Lowest level of a polyomino of 13 squares with repulsive, free and hard walls

· · A · · · ·
· B C D · · ·
E F G H I J K
· L · · · · ·
· M · · · · ·

In the union of these 13 unit squares, a particle has the energy ∫|∇ψ|² + ∮αψ², so that ∂ψ/∂n + αψ = 0 on the boundary. Here α = ∞ (hard, ψ = 0) along the top of E and the top of A; α = 0 (free, or Neumann) along the left of B and the right of A; and α = 5 on every other wall. Bound the lowest eigenvalue λ, in the continuum. Then bound the probabilities of some well-occupied squares.

Bounds, including those on probabilities, are rounded outwards (lower ones down, upper ones up). Gaps and the probabilities' ranges come from the printed bounds.

Along a straight run of squares, the energy per unit probability is at least the lowest level of an interval with the same length and end coefficients.

direction | runs | length | α at the ends | level ≥
along x | A | 1 | 0, 5 | 1.726
along x | BCD | 3 | 0, 5 | 0.241
along x | EFGHIJK | 7 | 5, 5 | 0.180
along x | L, M | 1 | 5, 5 | 5.218
along y | ACG | 3 | 5, ∞ | 0.965
along y | BFLM | 4 | 5, 5 | 0.510
along y | DH | 2 | 5, 5 | 1.726
along y | E | 1 | 5, ∞ | 7.041
along y | I, J, K | 1 | 5, 5 | 5.218

No square's two runs are cheaper than F's, so slicing gives λ ≥ 0.69.

From above, try a piecewise bilinear ψ with these corner values:

 ·  ·  0  0  ·  ·  ·  ·
 ·  2  5  8  0  ·  ·  ·
 0  0 16 17  4  0  0  0
 0  2  4  4  2  0  0  0
 ·  0  0  ·  ·  ·  ·  ·
 ·  0  0  ·  ·  ·  ·  ·

Summed over A to M, ∫|∇ψ|² = (276 + 832 + 628 + 940 + 16 + 832 + 940 + 796 + 64 + 0 + 0 + 64 + 0)/6 = 898 and ∫ψ² = (516 + 1564 + 5074 + 2356 + 16 + 1456 + 4252 + 2008 + 112 + 0 + 0 + 112 + 0)/36 = 2911/6. The integral of ψ² is 88 where α = 5. So λ ≤ 8028/2911 ≤ 2.758.

Hersch's method gives each shared edge its own number p, and adds p∫ψ² over that edge to the energy on one side and −p∫ψ² on the other, which changes nothing in total. Each square then separates into intervals with these Robin coefficients at their ends (α at walls), and λ is at least the lowest square's level. The table gives each interval's two coefficients and its ground state, with rounded constants and coordinates measured within the square, and adds up the exact levels, each rounded down.

square | x ends: ground state | y ends: ground state | level ≥
A | (5, 0): cos(1.31(1−x)) | (−0.9, ∞): sin(0.542(1−y)) | 1.726 + 0.294 = 2.020
B | (0, −0.4): cosh(0.678x) | (0.4, 5): sin(1.53(1−y) + 0.30) | −0.460 + 2.339 = 1.879
C | (0.4, 0.8): cos(1.03x − 0.37) | (0.1, 0.9): cos(0.898y − 0.11) | 1.061 + 0.805 = 1.866
D | (−0.8, 5): sin(0.288(1−x) + 0.058) | (0.1, 5): sin(1.38(1−y) + 0.27) | 0.083 + 1.890 = 1.973
E | (5, −2.3): sinh(2.28x + 0.49) | (5, ∞): sin(2.65(1−y)) | −5.209 + 7.041 = 1.832
F | (2.3, 0.1): sin(1.18x + 0.47) | (1.8, −0.4): sin(0.677y + 0.36) | 1.394 + 0.458 = 1.852
G | (−0.1, 0.5): cos(0.555x + 0.18) | (5, −0.1): sin(1.25y + 0.24) | 0.308 + 1.553 = 1.861
H | (−0.5, 1.8): sin(0.527(1−x) + 0.28) | (5, −0.1): sin(1.25y + 0.24) | 0.277 + 1.553 = 1.830
I | (−1.8, 1.8): exp(−1.8x) | (5, 5): sin(2.28y + 0.43) | −3.240 + 5.218 = 1.978
J | (−1.8, 1.8): exp(−1.8x) | (5, 5): sin(2.28y + 0.43) | −3.240 + 5.218 = 1.978
K | (−1.8, 5): sinh(1.75(1−x) + 0.37) | (5, 5): sin(2.28y + 0.43) | −3.057 + 5.218 = 2.161
L | (5, 5): sin(2.28x + 0.43) | (1.8, −1.8): exp(1.8y) | 5.218 − 3.240 = 1.978
M | (5, 5): sin(2.28x + 0.43) | (5, −1.8): sinh(1.75y + 0.37) | 5.218 − 3.057 = 2.161

Hence λ ≥ 1.830, set by H. Subdividing tightens this. Each row below uses the optimal p on its grid for the lower bound, and Rayleigh–Ritz with piecewise biquadratic functions for the upper one. Graded parts grow as 1:3:5:… from both ends.

parts per side | numbers p | functions | lower | upper | gap/upper | time
1 | 14 | 71 | 1.881 | 2.156 | 13% | 7 ms
2 equal | 80 | 247 | 1.941 | 2.116 | 8.3% | 20 ms
4 graded | 368 | 911 | 2.010 | 2.083 | 3.5% | 40 ms
8 graded | 1568 | 3487 | 2.040 | 2.071 | 1.5% | 0.1 s
16 graded | 6464 | 13631 | 2.053 | 2.066 | 0.63% | 0.6 s

Add a potential ±v where the ground state has probability P. As a trial state it gives λ(±v) ≤ λ ± vP, so with λ ≤ 2.066, Hersch's lower bounds on λ(+v) and λ(−v) confine P.

place | v | λ(+v) ≥ | λ(−v) ≥ | proved range of P | best trial state
C | 1 | 2.297 | 1.752 | 23.1% to 31.4% | 27.5%
G | 1 | 2.232 | 1.829 | 16.6% to 23.7% | 20.2%
B | 0.5 | 2.124 | 1.960 | 11.6% to 21.2% | 15.7%
F | 1 | 2.166 | 1.887 | 10.0% to 17.9% | 13.3%